Quenched free energy of a disordered Ising chain in a field

Ising spins ± sit on an infinite chain. A step adds a spin, with weight x if it equals the last one, times u if it is + or v if it is −. Steps are independently of type A with (u, v) = (1, 5) or B with (u, v) = (5, 1), equally likely, and x = 3 throughout. Bound γ = lim ⟨ln Z⟩/N = −βf per step.

Bounds are rounded outwards (lower ones down, upper ones up), as are the least and greatest ratios below. Gaps come from the printed numbers.

The state is the last spin, + or −. From the old state (row) to the new (column), the transfer matrices are A = [3 5; 1 15] and B = [15 1; 5 3].

By Jensen, averaging Z itself bounds γ from above: (1/2)A + (1/2)B = [9 3; 3 9] has the characteristic polynomial λ² − 18λ + 72 and top eigenvalue 12, so γ ≤ 2.4850. Multiplying each type's matrix by some c > 0 only adds ⟨ln c⟩ to γ, but can improve this annealed bound (Morita). Here that gains nothing. Such weights on runs of 2, 3 and 4 steps give 2.4625, 2.46059 and 2.460376. From below, ln Z is convex in the entries' logarithms, so each entry may be replaced by its geometric mean: [6.7082 2.2361; 2.2361 6.7082] has eigenvalue 8.9443, and γ ≥ 2.1910.

End the product of matrices with the column e = (2, 1), which doesn't change γ. A step M after the k steps W multiplies Z by a weighted mean of the ratios of WMe's components to We's, whatever came earlier. So the mean logarithms of the least and greatest ratio bound γ.
k = 0: Ae = (11, 17): 11/2 to 17; Be = (31, 13): 13 to 31/2. So (1/2) ln(11/2) + (1/2) ln 13 ≤ γ ≤ (1/2) ln 17 + (1/2) ln(31/2), or 2.134 ≤ γ ≤ 2.788.
k = 1: AAe = (118, 266): 118/11 to 266/17; ABe = (158, 226): 226/17 to 158/11; BAe = (182, 106): 182/31 to 106/13; BBe = (478, 194): 194/13 to 478/31. So (1/4) ln(118/11) + (1/4) ln(226/17) + (1/4) ln(182/31) + (1/4) ln(194/13) ≤ γ ≤ (1/4) ln(266/17) + (1/4) ln(158/11) + (1/4) ln(106/13) + (1/4) ln(478/31), or 2.358 ≤ γ ≤ 2.563.
k = 2: AAAe = (1684, 4108): 842/59 to 15.444; AABe = (1604, 3548): 13.338 to 802/59; ABAe = (1076, 1772): 538/79 to 886/113; ABBe = (2404, 3388): 14.991 to 1202/79; BAAe = (2036, 1388): 1018/91 to 694/53; BABe = (2596, 1468): 734/53 to 1298/91; BBAe = (2836, 1228): 5.933 to 614/97; BBBe = (7364, 2972): 1486/97 to 15.406. The unrounded ratios give 2.428 ≤ γ ≤ 2.493.
k = 3: AAAAe = (25592, 63304): 15.197 to 15.410; AAABe = (22552, 54824): 13.345 to 13.392; AABAe = (12088, 27656): 7.536 to 7.795; AABBe = (24152, 53224): 15.001 to 15.058; ABAAe = (13048, 22856): 12.126 to 12.899; ABABe = (15128, 24616): 13.891 to 14.060; ABBAe = (14648, 21256): 6.093 to 6.274; ABBBe = (36952, 51944): 15.331 to 15.372; BAAAe = (29368, 20744): 14.424 to 14.946; BAABe = (27608, 18664): 13.446 to 13.560; BABAe = (17912, 10696): 6.899 to 7.287; BABBe = (39448, 22184): 15.111 to 15.196; BBAAe = (31928, 14344): 11.258 to 11.681; BBABe = (40408, 17384): 14.156 to 14.249; BBBAe = (43768, 17864): 5.943 to 6.011; BBBBe = (113432, 45736): 15.388 to 15.404. The unrounded ratios give 2.450 ≤ γ ≤ 2.471.

Gaps are relative to the plain annealed bound's excess over the last row's midpoint, 0.0246.
k | sequences | γ ≥ | γ ≤ | gap | time
3 | 16 | 2.450 | 2.471 | 85% | <0.01 s
4 | 32 | 2.4572 | 2.4635 | 26% | <0.01 s
5 | 64 | 2.4593 | 2.4614 | 8.5% | <0.01 s
6 | 128 | 2.46004 | 2.46066 | 2.5% | <0.01 s
7 | 256 | 2.46025 | 2.46045 | 0.81% | <0.01 s
8 | 512 | 2.460321 | 2.460382 | 0.25% | <0.01 s
10 | 2,048 | 2.4603483 | 2.4603543 | 0.024% | <0.01 s
12 | 8,192 | 2.46035099 | 2.46035157 | 0.0024% | 0.03 s

The periodic chain AB = [70 18; 90 46] grows at 2.3026 per step, below γ. Long pure stretches, with eigenvalues 9 + √41 and 9 + √41, give 2.7346, above γ.